Temple and Schur bounds for Cu₅ as a strip of 3 edge-sharing triangles

All 5 sites are Cu²⁺ (s = 1/2). H = Σ J Sᵢ·Sⱼ over 7 bonds (model values, cm⁻¹):
J = 120 on 1–2
J = 100 on 4–5
J = 30 on 1–3, 2–4, 3–5
J = 11 on 2–3
J = 10 on 3–4
Bound E(S), the lowest energy of total spin S, and find the ground state's spin.

Bounds are rounded outwards (lower ones down, upper ones up), and the squared elements w and the terms of Schur's sum are rounded up. Errors and differences come from the printed numbers.

With S(…) summing spins, H is H₀ = 120 S₁·S₂ + 100 S₄·S₅ + 11 S(1,2,4,5)·S₃ plus V = 19 S₁·S₃ + 30 S₂·S₄ − S₃·S₄ + 19 S₃·S₅. If S(1,2), S(4,5) and S(1,2,4,5) have spins a, b and c, H₀ has Kambe's levels ε = 60 a(a+1) + 50 b(b+1) − 5.5 c(c+1) + 5.5 S(S+1) − 169.125. Piece by piece,
  19 S₃·S(1,5) ≥ −19×(1/2)×(1 + 1) = −19
  30 S₂·S₄ ≥ −30×(1/2)×(1/2 + 1) = −22.5
  −S₃·S₄ ≥ −(1/2)×(1/2) = −0.25
So V ≥ −19 − 22.5 − 0.25 = −41.75.

By Weyl, a sector's nth level is at least its nth ε − 41.75; ρ is this bound for n = 2. Its first Kambe state has ⟨H⟩ = η ≥ E, where each bond of V adds J × projection factors × the dot product of the groups it joins. V's squared elements w to other states follow from 6j symbols, and only nonzero ones are listed. Temple gives E ≥ η − Σw/(ρ − η) if η < ρ. The Schur complement gives E ≥ L if L < ρ and Σ w/(ε − 41.75 − L) ≤ η − L.

S = 1/2, 5 multiplets: (a, b, c) = (0, 0, 0) at ε = −165, (0, 1, 1) at −76, (1, 0, 1) at −56, (1, 1, 1) at 44, …
  η = −165 + 0 + 0 + 0 + 0 = −165, and ρ = −117.75.
  To (0, 1, 1) at −76: w = (−1 − 19)²×3/16 = 75
  To (1, 0, 1) at −56: w = 19²×3/16 < 67.688
  To (1, 1, 0) at 55: w = 30²×3/16 = 168.75
  Temple: E ≥ −165 − 311.438/47.25 ≥ −171.60.
  Schur: L = −168.37 works, as 75/50.62 + 67.688/70.62 + 168.75/181.62 ≤ 1.4817 + 0.9585 + 0.9292 = 3.3694 ≤ 3.37.

S = 3/2, 4 multiplets: (a, b, c) = (0, 1, 1) at ε = −59.5, (1, 0, 1) at −39.5, (1, 1, 2) at 38.5, (1, 1, 1) at 60.5.
  η = −59.5 + 0 + 0 − 1×(1/2)×(1/2) + 19×(1/2)×(1/2) = −55, and ρ = −81.25.
  To (1, 0, 1) at −39.5: w = 30²×1/16 = 56.25
  To (1, 1, 2) at 38.5: w = 19²×5/32 < 56.41
  To (1, 1, 1) at 60.5: w = (19 − 2×30)²×1/32 < 52.54
  Temple fails, as η ≥ ρ.
  Schur: L = −83.33 works, as 56.25/2.08 + 56.41/80.08 + 52.54/102.08 ≤ 27.044 + 0.705 + 0.515 = 28.264 ≤ 28.33.

Diagonalization certifies −167.176 ≤ E(1/2) ≤ −167.175. Errors from that upper end, relative to η − E ≈ −165 + 167.175 = 2.175, with Schur and Ritz keeping the lowest Kambe states exactly:
  Weyl: ≥ −206.75 (1820%)
  Temple: ≥ −171.60 (203%)
  1 state: ≥ −168.37 (55%), ≤ −165 (100%)
  2 states: ≥ −167.60 (20%), ≤ −165.92 (58%)
  3 states: ≥ −167.29 (5.3%), ≤ −166.47 (32%)
  4 states: ≥ −167.28 (4.8%), ≤ −166.47 (32%)

For other spins Weyl gives E(5/2) ≥ 24.25 from (1, 1, 2). So S = 1/2 is lowest, by between −83.33 + 167.175 = 83.845 and −55 + 167.176 = 112.176 cm⁻¹.